Choosing moments to bound the energy of a C₁₃H₁₁ anion with two hexagons in the Pariser–Parr–Pople model

The neutral parent is C₁₃H₁₁, with the SMILES [CH2]c1ccc(-c2ccccc2)cc1. Its 13 carbons, numbered in that order, have one π orbital each, and the 14 bonds are 1–2–…–11, 12–13, 2–13, 5–12 and 6–11. The Hamiltonian is H = −t Σ hᵢⱼ + U Σ nᵢ↑nᵢ↓ + Σ Vᵢⱼ(nᵢ − 1)(nⱼ − 1), where hᵢⱼ = Σσ (c†ᵢσ cⱼσ + h.c.) hops along a bond. Here t = 2.4 eV and U = 8 eV. The geometry is idealized as flat, with bonds of 1.4 Å, regular rings and radial bonds from the rings; 4–5–6–11 is trans. The last sum has each pair of atoms once. At r Å apart, Vᵢⱼ is the screened form U/(2√(1 + 0.6117r²)) rounded to 0.01 eV, which at the shortest distances gives 2.70 eV at 1.40 Å, 1.87 eV at 2.42 Å and 1.66 eV at 2.80 Å.

E₀ is the lowest energy of this finite lattice model with 14 π electrons. Which of 10 families of constraints raise a lower bound on it most?

Bounds are rounded outwards (lower ones down, upper ones up), and in the table of candidates, shares between 1.5% and 2% are rounded down. Unless stated otherwise, gaps and percentages come from the printed numbers.

The Hückel levels are ±5.519, ±4.724, ±3.499, ±2.400 (twice), ±2.025 and 0 eV, so 14 free electrons close a shell below a gap of 2.025 eV, at a total of −41.13 eV. With the interaction, the best determinant found, which breaks spin symmetry with |n↑ − n↓| up to 0.39, gives E₀ ≤ −18.139 eV, and a matrix-product state of bond dimension 200 gives E₀ ≤ −20.694 eV. Their difference, 2.555 eV, serves as the correlation energy.

A ground state makes the matrix ⟨A†B⟩ positive semidefinite for A, B in any list of operators, and has ⟨A†(Σnᵢ − 14)⟩ = 0, so the least ⟨H⟩ under these conditions is a lower bound. The first list has 1, cᵢσ, nᵢ, nᵢ↑nᵢ↓, cᵢ↑cᵢ↓, the spins Sᵢ and their adjoints. Averaging over spin rotations and the symmetry (3↔13, 4↔12, 7↔11, 8↔10) leaves 336 unknown moments, and the bound is −33.620 eV. No state has the optimal moments found. They make atom 2 empty, single and double with probabilities p₀ = 0.000, p₁ = 0.963 and p₂ = 0.037, for which Cauchy–Schwarz limits √(⟨h₁₂⟩² + ⟨h₂₃⟩² + ⟨h₂,₁₃⟩²) to √(8p₁)(√p₀ + √p₂) = 0.53, yet they have √(1.397² + 0.973² + 0.973²) = 1.96.

At atom 2 the equations of motion are
  [c₂↑, H] = −2.4c₁↑ − 2.4c₃↑ − 2.4c₁₃↑ + 8n₂↓c₂↑ + φc₂↑,
  [n₂↓c₂↑, H] = 8n₂↓c₂↑ + φn₂↓c₂↑ − 2.4(n₂↓c₁↑ − S⁻₂c₁↓ + c†₁↓c₂↑c₂↓) − 2.4(n₂↓c₃↑ − S⁻₂c₃↓ + c†₃↓c₂↑c₂↓) − 2.4(n₂↓c₁₃↑ − S⁻₂c₁₃↓ + c†₁₃↓c₂↑c₂↓),
where φ = 2.7(n₁ − 1) + 2.7(n₃ − 1) + 2.7(n₁₃ − 1) + 1.87(n₄ − 1) + … is the potential of the other atoms.
They suggest some of these 10 candidates, each taken together with adjoints, spin-rotated images and i ↔ j:
- Hubbard operators: nᵢ↓cᵢ↑ on the 13 atoms
- bond hops: c†ᵢσ cⱼσ′ on the 14 bonds
- bond pairs: cᵢσ cⱼσ′ on the 14 bonds
- spin-dressed electrons: Sᶻᵢcⱼ↑ + S⁻ᵢcⱼ↓ on the 14 bonds
- charge-dressed electrons: nᵢcⱼ↑ on the 14 bonds
- electron triples: cᵢ↑cᵢ↓cⱼ↑ on the 14 bonds
- spin twists: Sᵢ×Sⱼ on the 14 bonds
- distant spin dressings: Sᶻᵢcₖ↑ + S⁻ᵢcₖ↓ on the 18 pairs i, k two bonds apart
- distant hops: c†ᵢσ cₖσ′ on the 18 pairs i, k two bonds apart
- two-site density matrices: ρ ⪰ 0 on the 14 bonds

Each round tries every candidate left. The table gives the share of the remaining gap that it closes, and the best is kept. A row ends when its family is kept. We stop after five rounds. Figures for sets whose bounds aren't printed use unrounded values.

candidate | round 1 | round 2 | round 3 | round 4 | round 5
Hubbard operators | 73% | 32% | 11% | 31%
bond hops | 75%
bond pairs | 36% | 15% | 12% | 23% | 12%
spin-dressed electrons | 0% | 29% | 14%
charge-dressed electrons | 41% | 4% | 1.8% | 4% | 15%
electron triples | 0.1% | 7% | 7% | 8% | 4%
spin twists | 0% | <0.1% | 1% | 1% | 1%
distant spin dressings | 0% | 3% | 1% | 9% | 16%
distant hops | 1% | 39%
two-site density matrices | 29% | 1% | 6% | 9% | 4%

round | added | moments | largest block | seconds for the kept set | E₀ ≥ | gap/correlation energy
1 | bond hops | 777 | 34 | 1.2 | −23.898 | 125%
2 | distant hops | 1757 | 52 | 7.5 | −22.635 | 76%
3 | spin-dressed electrons | 2024 | 52 | 8.8 | −22.368 | 66%
4 | Hubbard operators | 2276 | 52 | 10 | −21.857 | 46%
5 | distant spin dressings | 3271 | 52 | 22 | −21.671 | 38%

The distant hops work together with the bond hops: they raise the bound by 0.068 eV in round 1, but by 1.263 eV in round 2. Once the bond hops are in, the gain from Hubbard operators falls from 9.462 eV to 1.013 eV. Leaving one family out of the final set multiplies its gap by 2.3 (bond hops), 1.22 (distant hops), 1.46 (spin-dressed electrons), 1.55 (Hubbard operators) and 1.19 (distant spin dressings).

Here are some uncertified moments of the optima found, beside the symmetry-averaged trial state's. Some spin correlations are left out.

moment | round 1 | round 2 | round 5 | trial state
⟨n₁⟩ | 1.149 | 1.156 | 1.181 | 1.245
⟨n₂⟩ | 1.050 | 1.064 | 1.067 | 1.057
⟨n₃⟩ | 1.093 | 1.084 | 1.090 | 1.106
⟨n₄⟩ | 1.066 | 1.058 | 1.055 | 1.048
⟨n₅⟩ | 1.061 | 1.090 | 1.116 | 1.162
⟨n₁↑n₁↓⟩ | 0.200 | 0.195 | 0.232 | 0.297
⟨n₂↑n₂↓⟩ | 0.185 | 0.197 | 0.218 | 0.223
⟨n₃↑n₃↓⟩ | 0.192 | 0.185 | 0.206 | 0.231
⟨n₄↑n₄↓⟩ | 0.176 | 0.175 | 0.192 | 0.202
⟨n₅↑n₅↓⟩ | 0.181 | 0.204 | 0.240 | 0.287
⟨h₁₂⟩ | 1.301 | 1.222 | 1.292 | 1.383
⟨h₂₃⟩ | 1.032 | 0.943 | 0.905 | 0.860
⟨h₃₄⟩ | 1.303 | 1.336 | 1.375 | 1.430
⟨h₄₅⟩ | 1.102 | 1.052 | 1.022 | 1.013
⟨h₅₆⟩ | 0.955 | 0.890 | 0.885 | 0.875
⟨S₁·S₂⟩ | – | – | −0.283 | −0.300
⟨S₂·S₃⟩ | – | – | −0.124 | −0.101
⟨S₃·S₄⟩ | – | – | −0.321 | −0.323
⟨S₄·S₅⟩ | – | – | −0.168 | −0.144

The mean occupations per one-electron orbital, each rounded on its own, are:

level | round 1 | round 2 | round 5 | trial state
−5.519 | 1.871 | 1.887 | 1.956 | 1.964
−4.724 | 1.989 | 1.937 | 1.950 | 1.957
−3.499 | 1.970 | 1.960 | 1.948 | 1.953
−2.400 | 1.999 | 1.946 | 1.917 | 1.918
−2.025 | 1.948 | 1.977 | 1.924 | 1.928
0.000 | 1.747 | 1.653 | 1.640 | 1.832
2.025 | 0.117 | 0.126 | 0.263 | 0.174
2.400 | 0.168 | 0.202 | 0.144 | 0.092
3.499 | 0.017 | 0.037 | 0.089 | 0.078
4.724 | 0.005 | 0.018 | 0.058 | 0.053
5.519 | 0.004 | 0.109 | 0.049 | 0.042

With the multipliers checked in interval arithmetic, the families kept give −21.671 ≤ E₀ ≤ −20.694 eV. For the plain Hubbard model on the same graph, in units of t, here is the bracket with the first list and Hubbard operators, and the share of it that one more family closes.

model | Hubbard, U = 1t | Hubbard, U = 2t | Hubbard, U = 4t
E₀ ≤ | −13.530 | −10.363 | −5.264
E₀ ≥ | −13.715 | −10.986 | −6.680
bond hops | 0.2% | 1% | 0.3%
bond pairs | 0% | 0% | 0%
spin-dressed electrons | 56% | 55% | 47%
charge-dressed electrons | 28% | 19% | 12%
electron triples | 0% | 0% | 0%
spin twists | 0% | 0% | 0%
distant spin dressings | 38% | 32% | 26%
distant hops | 0% | 0% | 0%
two-site density matrices | 0.3% | 0.1% | 1%